Concavity in a coupling for hard-core bosons on a graph of six sites and eight bonds

The bonds ⟨ij⟩ are 1–2, 1–3, 2–4, 3–4, 3–5, 3–6, 4–5, 4–6. N bosons, at most one to a site, have H = Σ [V nᵢnⱼ − t(bᵢ†bⱼ + bⱼ†bᵢ)]. Bound the lowest eigenvalue E(V) over the whole range given, and at its midpoint the ground-state mean O of dH/dV, which is Σ nᵢnⱼ.
  (a) N = 4; t = 1; −1 ≤ V ≤ 5
  (b) N = 4; t = 2 on 3–4, 3 on 1–3, 2–4 and 1 elsewhere; 6 ≤ V ≤ 10
  (c) N = 4; t = 2; −3 ≤ V ≤ 1

Bounds are rounded outwards (lower ones down, upper ones up). Percentages come from the rounded numbers as printed.

(a) No off-diagonal element is positive, so by Perron–Frobenius some ground state is nonnegative and has every symmetry. Up to the site permutations (5 6) and (1 2)(3 4), the amplitudes (with their weights) are ψ₁ on 111100 (1), ψ₂ on 111010 (4), ψ₃ on 110011 (1), ψ₄ on 101110 (4), ψ₅ on 101011 (2), ψ₆ on 100111 (2), ψ₇ on 001111 (1). The weight w counts the configurations that share an amplitude. H is symmetric for the squared norm Σ wψ², and ⟨H⟩ = Σ wψ(Hψ)/Σ wψ². On the amplitudes, H acts as
  (Hψ)₁ = 4Vψ₁ − 4ψ₂
  (Hψ)₂ = −ψ₁ + (−1 + 3V)ψ₂ − ψ₃ − ψ₄
  (Hψ)₃ = −4ψ₂ + Vψ₃ − 2ψ₆
  (Hψ)₄ = −ψ₂ + (−1 + 4V)ψ₄ − ψ₅ − ψ₆
  (Hψ)₅ = −2ψ₄ + 3Vψ₅ − 2ψ₆
  (Hψ)₆ = −ψ₃ − 2ψ₄ − 2ψ₅ + 2Vψ₆ − ψ₇
  (Hψ)₇ = −2ψ₆ + 5Vψ₇

For any positive ψ, the lowest level is a weighted average of the entry-by-entry ratios Hψ/ψ, as the overlap of ψ with that nonnegative ground state shows. So the least ratio is a lower bound (Barta). Barta's bound at the two ends:
  at V = −1, ψ = (42, 37, 37, 50, 43, 47, 37) gives Hψ = (−316, −277, −279, −377, −323, −354, −279) and E ≥ −279/37 ≥ −7.55
  at V = 5, ψ = (2, 6, 55, 2, 3, 12, 2) gives Hψ = (16, 25, 227, 17, 17, 53, 26) and E ≥ 227/55 ≥ 4.12
A minimum of linear functions is concave, so in between E lies above the chord through these bounds: E ≥ −5.605 + 1.945V.

The trial state (2, 4, 15, 2, 3, 7, 1) gives
  E ≤ [−32 − 368 − 450 − 128 − 108 − 364 − 14 + (16 + 192 + 225 + 64 + 54 + 196 + 5)V]/(4 + 64 + 225 + 16 + 18 + 98 + 1) = (−1464 + 752V)/426,
so −1.715 ≤ E(2) ≤ 0.1. The midpoint's ground state is a trial state at both ends, so E(midpoint ± s) ≤ E(midpoint) ± sO. Thus (4.12 − 0.1)/3 ≤ O ≤ (0.1 + 7.55)/3, or 1.340 ≤ O ≤ 2.550. Numerically (uncertified) E(2) ≈ 0.088 and O ≈ 1.742, so the range is 69% of |O|.

(b) Now
  (Hψ)₁ = 4Vψ₁ − 4ψ₂
  (Hψ)₂ = −ψ₁ + (−2 + 3V)ψ₂ − ψ₃ − 3ψ₄
  (Hψ)₃ = −4ψ₂ + Vψ₃ − 6ψ₆
  (Hψ)₄ = −3ψ₂ + (−1 + 4V)ψ₄ − ψ₅ − ψ₆
  (Hψ)₅ = −2ψ₄ + 3Vψ₅ − 3ψ₆
  (Hψ)₆ = −3ψ₃ − 2ψ₄ − 3ψ₅ + 2Vψ₆ − 3ψ₇
  (Hψ)₇ = −6ψ₆ + 5Vψ₇

Barta's bound at the two ends:
  at V = 6, ψ = (1, 5, 53, 3, 5, 22, 5) gives Hψ = (4, 17, 166, 27, 18, 69, 18) and E ≥ 166/53 ≥ 3.13
  at V = 10, ψ = (1, 3, 47, 1, 2, 13, 2) gives Hψ = (28, 33, 380, 15, 19, 105, 22) and E ≥ 105/13 ≥ 8.07
The chord gives E ≥ −4.28 + 1.235V.

The trial state (0, 1, 15, 0, 1, 5, 1) gives
  E ≤ [−68 − 510 − 30 − 510 − 30 + (12 + 225 + 6 + 100 + 5)V]/(4 + 225 + 2 + 50 + 1) = (−1148 + 348V)/282,
so 5.600 ≤ E(8) ≤ 5.81. The ends then give (8.07 − 5.81)/2 ≤ O ≤ (5.81 − 3.13)/2, or 1.130 ≤ O ≤ 1.340. Numerically E(8) ≈ 5.749 and O ≈ 1.230, so the range is 17% of |O|.

(c) Now
  (Hψ)₁ = 4Vψ₁ − 8ψ₂
  (Hψ)₂ = −2ψ₁ + (−2 + 3V)ψ₂ − 2ψ₃ − 2ψ₄
  (Hψ)₃ = −8ψ₂ + Vψ₃ − 4ψ₆
  (Hψ)₄ = −2ψ₂ + (−2 + 4V)ψ₄ − 2ψ₅ − 2ψ₆
  (Hψ)₅ = −4ψ₄ + 3Vψ₅ − 4ψ₆
  (Hψ)₆ = −2ψ₃ − 4ψ₄ − 4ψ₅ + 2Vψ₆ − 2ψ₇
  (Hψ)₇ = −4ψ₆ + 5Vψ₇

Barta's bound at the two ends:
  at V = −3, ψ = (42, 33, 28, 52, 40, 42, 49) gives Hψ = (−768, −607, −516, −958, −736, −774, −903) and E ≥ −129/7 ≥ −18.43
  at V = 1, ψ = (19, 24, 47, 21, 25, 37, 14) gives Hψ = (−116, −150, −293, −130, −157, −232, −78) and E ≥ −6.28
The chord gives E ≥ −9.3175 + 3.0375V.

The trial state (11, 11, 14, 13, 13, 15, 9) gives
  E ≤ [−968 − 4312 − 2072 − 5408 − 2912 − 4500 − 540 + (484 + 1452 + 196 + 2704 + 1014 + 900 + 405)V]/(121 + 484 + 196 + 676 + 338 + 450 + 81) = (−20712 + 7155V)/2346,
so −12.355 ≤ E(−1) ≤ −11.87. The ends then give (−6.28 + 11.87)/2 ≤ O ≤ (−11.87 + 18.43)/2, or 2.795 ≤ O ≤ 3.280. Numerically E(−1) ≈ −11.881 and O ≈ 3.064, so the range is 16% of |O|.